A spin-1 Coulomb problem with spin–orbit coupling along one axis, in a Zeeman field

In effective atomic units, H = ½p² + S_yp_z − 0.2S_z − 1/r, with spin-1 matrices S. Enclose E, the lowest level with L_z = m = 1 and odd parity under z → −z combined with 2S_z² − 1, in the 3D continuum.

Bounds, including intermediate ones, are rounded outwards (lower ones down, upper ones up). Gaps and percentages come from the printed numbers.

Without the attraction, H₀ has the lowest band ½p² − √(p_z² + 0.2²). At its minimum the spin makes an angle with the field whose cosine is 0.2, and the energy is E₀ = −1²/2 − 0.2²/2 = −0.52.

Absorbing the coupling into a matrix gauge field costs at most 1/2, so the diamagnetic inequality at m = 1 gives E ≥ −0.125 − 0.5 − 0.2 = −0.825. Giving 0.165p² to the attraction puts its lowest level in this sector, n = 2, at −0.125/0.33. Then the band of H₀ − 0.165p² starts at −1²/1.34 − 0.67·0.2²/2 ≥ −0.7597. Together, E ≥ −1.1385. From above, the trial function r e^(−λr) with nℓ, spin = 2p, 0 has ⟨H⟩ = 0.5λ² − 0.5λ, and λ = 0.5 gives E ≤ −0.125.

To prove E ≥ ε, show that H − ε has no negative eigenvalue. For a share t of the kinetic energy, write H − ε = [t(p² + λ²)/2 − 1/r] + W. The bracket is diagonal in the Sturmians, which are Coulomb functions with the common exponent λ and ⟨1/r⟩ = 1. Its entries are tλn − 1, with n = radial nodes + ℓ + 1, so only the first few are negative. If W ≥ 0, then W ≥ WP(PWP)⁻¹PW for any projector P (Aronszajn), and with P on a few Sturmians that leaves a finite matrix. For one function φ, with w = ⟨s, Wφ⟩ on each Sturmian s, the determinant changes sign, so that one negative eigenvalue is lifted, if ⟨φ, Wφ⟩ + Σw²/(tλn − 1) < 0. Sturmians left out of a table have w = 0.

Take t = 0.28, λ = 1.3 and ε = −0.95. Then the band of H₀ − 0.14p² starts at −1²/1.44 − 0.72·0.2²/2 ≥ −0.70885. That is at least ε + tλ²/2 = −0.7134, so W ≥ 0. For the single Sturmian φ with nℓ, spin = 2p, 0, which S_z annihilates,
  Wφ = [1.872/r + 0.105 + S_yp_z]φ.
The table has each operator's element between s and φ at λ = 1. By scaling, w is their sum with the weights 0.105/1.3 ≈ 0.080769 and 1, plus 1.872 for s = φ.
s (nℓ, spin) | overlap | S_yp_z | w | tλn − 1 | w²/(tλn − 1)
2p, 0 | 2 | 0 | 2.034 | −0.272 | −15.21
3p, 0 | −1 | 0 | −0.08077 | 0.092 | 0.07091
3d, +1 | 0 | √2/2 | 0.7071 | 0.092 | 5.435
3d, −1 | 0 | −√2/2 | −0.7071 | 0.092 | 5.435
The last column and ⟨φ, Wφ⟩ = 2.034 add up to −2.2 < 0. That lifts the bracket's only negative entry, so E ≥ −0.95.

Now P takes all Sturmians with n ≤ N. The upper bound is Rayleigh–Ritz's in the same shells, with its own λ, and both are checked in interval arithmetic.
N | functions | λ | t | lower | upper | gap/binding | seconds, given λ
2 | 1 | 1.4 | 0.26 | −0.95 | −0.12 | 6.6 | 0.009
3 | 4 | 1.3 | 0.22 | −0.85 | −0.38 | 3.7 | 0.009
4 | 8 | 1.3 | 0.18 | −0.78 | −0.50 | 2.2 | 0.009
6 | 21 | 1.3 | 0.14 | −0.717 | −0.602 | 0.92 | 0.01
8 | 40 | 1 | 0.144 | −0.676 | −0.631 | 0.36 | 0.02
11 | 80 | 1.2 | 0.103 | −0.6509 | −0.6432 | 0.061 | 0.02
15 | 154 | 1.2 | 0.1 | −0.64582 | −0.64540 | 0.0033 | 0.03
21 | 310 | 1.2 | 0.099 | −0.6455652 | −0.6455611 | 3.3e-5 | 0.1
29 | 602 | 1.2 | 0.099 | −0.6455629448 | −0.6455629393 | 4.4e-8 | 0.5
The binding energy obeys 0.1255629393 ≤ E₀ − E ≤ 0.1255629448, and relative gaps use its lower end. The earlier lower bounds fall short of the best upper one by 143% (diamagnetic inequality), 393% (shared kinetic energy) and 242% (one-function projection).

Perturbation theory from −1/8 adds −0.5 (ℓ = 2) at second order. Its total, −0.6250, is above the best upper bound by 16% of the binding energy.

Keeping only the lowest angular momenta, at N = 21 and the same λ, with t searched afresh:
max ℓ | its weight in ψ at N = 29 (uncertified) | lower | upper
1 | 0.0731 | −0.95 | −0.12
2 | 0.1855 | −0.85 | −0.39
3 | 0.1986 | −0.79 | −0.51
4 | 0.1918 | −0.742 | −0.574
5 | 0.1323 | −0.714 | −0.606

The best Ritz function's moments (uncertified), with the first trial's in brackets, are ⟨1/r⟩ ≈ 0.250 (0.250), ⟨r⟩ ≈ 4.99 (5.00), ⟨S_yp_z⟩ ≈ −0.959 (0) and ⟨S_z⟩ ≈ 0.206 (0).

Other levels, bounded the same way:
sector | level | lower | upper | level − E ≥ | ≤
m = 0, even parity | 1 | −1.03840 | −1.03839 | −0.39284 | −0.39282
m = 0, odd parity | 1 | −1.01248 | −1.01247 | −0.36692 | −0.36690
m = 1, even parity | 1 | −0.64661 | −0.64660 | −0.00105 | −0.00103

The sector's lowest level of H + gS_z is concave in g, and its slope is the mean ⟨S_z⟩. So the chords between lower bounds at ±g and E ≤ −0.6455629393 enclose that mean.
g | lower at g | lower at −g | mean ≥ | ≤
0.06 | −0.6350773776 | −0.6597429191 | 0.174 | 0.237
0.006 | −0.6443480388 | −0.6468147978 | 0.2024 | 0.2087
0.0006 | −0.6454397915 | −0.6456864674 | 0.20524 | 0.20589